Free energy of a sixteen-vertex model on the square lattice

Each edge of the infinite square lattice is empty (0) or carries a bond (1). A vertex has Boltzmann weight 3 with no bond, two bonds in line or four bonds; 1 with one bond or three bonds; and is otherwise forbidden. Bound κ = lim Z^(1/N), where Z sums these weights on a rectangle of N vertices, with the outgoing edges free. The free energy per vertex is −kT ln κ.

Bounds are rounded outwards (lower ones down, upper ones up), and the gaps between them come from the printed numbers.

Let λₙ and μₙ be the growth factors of Z per row on an open strip and on a cylinder, with rows of n vertices. Building Z column by column instead uses a matrix S that is symmetric, because the weights are mirror symmetric. Rayleigh's principle for S, with half of a strip as trial vector, gives κ^(n−m) ≥ λₙ/λₘ for even m < n, and tr Sⁿ gives κⁿ ≤ μₙ for even n (Calkin–Wilf).

Each growth factor is the top eigenvalue of a transfer matrix T, in which a row stands for the n edges that lead to the next. Rows equivalent under spatial symmetry or exchanging 0 with 1 form one class. Entry (i, j) sums the weights of all rows of class j that can follow one of class i. Rows that are forbidden, or that nothing can follow, are left out.

With no vertices a row is one free edge, so λ₀ = 2.
Strip of 1, on 0 alone: λ₁ = 10.
Strip of 2, on 00, 01: T = [34 16; 16 34], so λ₂ = 50.
Cylinder of 2, joined both ways round, on 00, 01: T = [22 12; 12 22], so μ₂ = 34.
Strip of 3, on 000, 001, 010: T = [130 80 40; 40 170 40; 40 80 130], so λ₃ = 250.
Cylinder of 3, on 000, 001: T = [74 78; 26 126], so μ₃ = 152.
Strip of 4, on 0000, 0001, 0010, 0011, 0101, 0110: T = [514 272 272 64 64 64; 136 578 128 136 136 136; 136 128 578 136 136 136; 64 272 272 514 64 64; 64 272 272 64 514 64; 64 272 272 64 64 514], so λ₄ = 1250.
Cylinder of 4, on 0000, 0001, 0011, 0101: T = [274 312 80 40; 78 394 156 78; 40 312 314 40; 40 312 80 274], so μ₄ = 706.
Strip of 5, on 00000, 00001, 00010, 00011, 00100, 00101, 00110, 01001, 01010, 01110: T = [2050 1040 1040 320 520 320 320 320 160 160; 520 2210 320 680 160 680 320 680 160 520; 520 320 2210 680 160 320 680 680 520 160; 160 680 680 2570 160 680 680 320 160 160; 520 320 320 320 2050 1040 1040 320 160 160; 160 680 320 680 520 2210 320 680 520 160; 160 320 680 680 520 320 2210 680 160 520; 160 680 680 320 160 680 680 2570 160 160; 160 320 1040 320 160 1040 320 320 2050 520; 160 1040 320 320 160 320 1040 320 520 2050], so λ₅ = 6250.
Cylinder of 6, on 000000, 000001, 000011, 000101, 000111, 001001, 001011, 010101: T = [4162 6372 1752 1752 432 876 864 144; 1062 5622 2700 2700 876 1350 1752 292; 292 2700 5622 1752 2268 876 2700 144; 292 2700 1752 5622 1350 876 2700 1062; 144 1752 4536 2700 4746 432 1752 292; 292 2700 1752 1752 432 4746 4536 144; 144 1752 2700 2700 876 2268 5622 292; 144 1752 864 6372 876 432 1752 4162], so μ₆ = 16354.

Each eigenvalue lies between a Rayleigh quotient and the largest ratio (Tv)ᵢ/vᵢ of a positive vector (Collatz–Wielandt), and what follows uses those enclosures unrounded, or the exact values. The table skips some odd n, takes the best m, and gives the least gap so far in ln κ over the estimated entropy, Δ ≈ 0.95 per vertex.
n | m | κ ≥ | κ ≤ | gap/Δ | time
1 | 0 | 5.0000 | – | – | <0.01 s
2 | 0 | 5.000000 | 5.830952 | 16% | <0.01 s
3 | 2 | 5.0000 | – | 16% | <0.01 s
4 | 2 | 5.0000 | 5.1547 | 3.2% | <0.01 s
5 | 4 | 5.0000 | – | 3.2% | <0.01 s
6 | 4 | 4.9999 | 5.0382 | 0.80% | <0.01 s
8 | 6 | 4.9999 | 5.0105 | 0.22% | <0.01 s
10 | 8 | 4.9999 | 5.0031 | 0.065% | 0.01 s
12 | 10 | 4.99999 | 5.00091 | 0.019% | 0.05 s
14 | 12 | 4.99999 | 5.00028 | 0.0059% | 0.2 s
16 | 14 | 4.999999 | 5.000089 | 0.0019% | 0.7 s

Altogether 5.000000 ≤ κ ≤ 5.000089, so 1.609437 ≤ ln κ ≤ 1.609456. Averaging each vertex weight independently, like Pauling, gives κ ≈ 4 × 20/16 = 5.0000, whose logarithm is not excluded by the bounds.